Weighted cluster bounds for the Kondo lattice model on the anisotropic triangular lattice at n = 11/8

Spin-½ electrons move on an infinite two-dimensional lattice. Each site i also has a localized spin ½, labelled i′. The bond vectors, in the lattice basis, are of two types:
  α (sides): (1,0), (0,1), with t = 1
  β (one diagonal): (1,1), with t = 0.3
Each site has six bonds.

  H = −Σ_bonds t T_ij + Σ_sites J_K S_i·S_i′,

with T_ij = Σ_σ (c†_iσ c_jσ + h.c.), n_i = n_i↑ + n_i↓ and S_i the spin at i. Here J_K = −4. There are n = 11/8 electrons per site, and e is the ground-state energy per site. How well do clusters of 2 to 5 sites, and stars, bound e from below?

Bounds are rounded outwards (lower ones down, upper ones up), and levels are rounded down unless marked “about”. Unless stated otherwise, gaps and percentages come from the printed numbers.

Single bonds. Sharing each site's terms equally among its bonds writes H − μ Σ n_i, with μ = 5.2, as a sum of two-site operators h.
  α, 2 per cell: h = −T_12 − (2/3)(S_1·S_1′ + S_2·S_2′) − (13/15)(n_1 + n_2). With N = 0 to 4 electrons the lowest levels are 0, −61/30, −3.7954, −113/30 and −52/15.
  β, 1 per cell: h = −0.3 T_12 − (2/3)(S_1·S_1′ + S_2·S_2′) − (13/15)(n_1 + n_2). The levels are 0, −4/3, −2.4644, −46/15 and −52/15.
A cell has ⟨Σ n_i⟩ = 1.375, so e ≥ 2 × (−3.7954) − 3.4667 + 5.2 × 1.375 = −3.9075.

Stars. Give each site its own terms, with μ = 1.2, and half of each of its bonds. Its neighbours then enter through a single orbital 2, with hopping ½√(Σt²).
  Σt² = 4 × 1² + 2 × 0.3², so h = −√1.045 T_12 − 4 S_1·S_1′ − 1.2 n_1, with lowest levels 0, −1.1 − 0.05√902 ≥ −2.6017, −3.8410, −2.3 − 0.05√422 ≥ −3.3272 and −2.4 for N = 0 to 4.
So e ≥ −3.8410 + 1.2 × 1.375 = −2.1910.

Upper bounds come from trial states. Uncorrelated sites, filled at random so as to minimize just the on-site terms, have energy −0.625. A Fermi sea among frozen local spins (hardly any net spin) gives e ≤ −1.6053. Separate strips holding 2/3 of the bonds, in matrix-product states of bond dimension 50, give e ≤ −1.5190. A gap is the distance from a lower bound to −1.6053, relative to the energy −0.625 + 1.6053 = 0.9803 gained over the uncorrelated sites.

Anderson's clusters. Averaging a ground state over the lattice's symmetries keeps its energy and gives equivalent terms equal means. So if a cluster operator h has the same total coefficient, for each type of term, as one cell of H − μ Σ n_i, then e − 1.375μ = ⟨h⟩, which is at least the lowest level λ of h over all sectors of particle number and Sᶻ. Each bound has its own best μ, and a cluster's means refer to a mixture of the lowest states of h with the right density. The table gives the lower bound on e when each total is shared equally, and when the shares are optimized. Sites are named by position, so 10 is the site at (1,0).
row | sites | shape | bonds | largest sector | equal weights | optimized | gap | seconds
(a) | 00 01 11 | triangle | 2α 1β | 56 | −2.6112 | −2.3828 | 79% | 0.1
(b) | 00 01 10 11 | two triangles | 4α 1β | 346 | −2.2007 | −2.1933 | 60% | 0.2
(c) | 00 01 02 11 12 | three triangles | 5α 2β | 2252 | −2.2588 | −2.1592 | 57% | 6
With equal weights (c) loses to some smaller cluster. Optimized, (b) with 4 sites beats every equal-weight row.

Number the sites as listed, from 1. Row (a) has bonds α 12 23, β 13. Its optimized weights, at μ = 3.04, round to
  h = −2(T_12 + T_23)/2 − 0.3 T_13 − 0.56(S_1·S_1′ + S_3·S_3′)/2 − 3.44 S_2·S_2′ − 1.04(n_1 + n_3)/2 − 2 n_2.
With 0, 1, 2, … electrons the lowest levels are about 0.00, −3.60, −6.10, −6.39, −6.563, −6.563, −6.08. The proved minimum gives e ≥ −6.5628 + 3.04 × 1.375 = −2.3828.

Row (b) has bonds α 12 13 24 34, β 14. In its certificate, at μ = 1.594, h is the sum over rows of the coefficient times the average of the operators.
operators | equal share | mean at equal shares (uncertified) | optimized coefficient, rounded
S_i·S_i′, total −4:
  S_1·S_1′, S_4·S_4′ | 1/2 | 0.12 | −1.814
  S_2·S_2′, S_3·S_3′ | 1/2 | 0.10 | −2.186
n_i, total −1.594:
  n_1, n_4 | 1/2 | 1.33 | −0.927
  n_2, n_3 | 1/2 | 1.42 | −0.667
The terms that leave no choice add −2(T_12 + T_13 + T_24 + T_34)/4 − 0.3 T_14.
The levels are about 0.00, −1.82, −3.31, −3.87, −4.23, −4.385, −4.385, −3.92, −3.19. The proved minimum gives e ≥ −4.3851 + 1.594 × 1.375 ≥ −2.1934. A separate certificate, not shown, has less rounded coefficients, and its own minimum over all particle numbers gives −2.1933. Equal weights let ⟨n_2⟩ exceed ⟨n_1⟩ by 0.09, and the optimum brings both to about 1.38.

Reweighting (b) gains 0.0074, or 1.2% of its gap at equal weights. By the unrounded bounds of separate runs, reweighting only n_i gives 94% of that gain and only S_i·S_i′ gives 65%.

The gap 0.5880 of (b) splits among the terms of H by the difference of their uncertified means:
term | coefficient per site | mean in the bound | in the best trial state | part of the gap
T_ij on α bonds | −2 | 0.9031 | 0.5828 | 0.641
T_ij on β bonds | −0.3 | −0.1830 | 0.0472 | −0.069
S_i·S_i′ | −4 | 0.1105 | 0.1064 | 0.016

Result: −2.1592 ≤ e ≤ −1.6053, a gap of 57%. The lower bound comes from row (c), by a separate certificate that is not shown.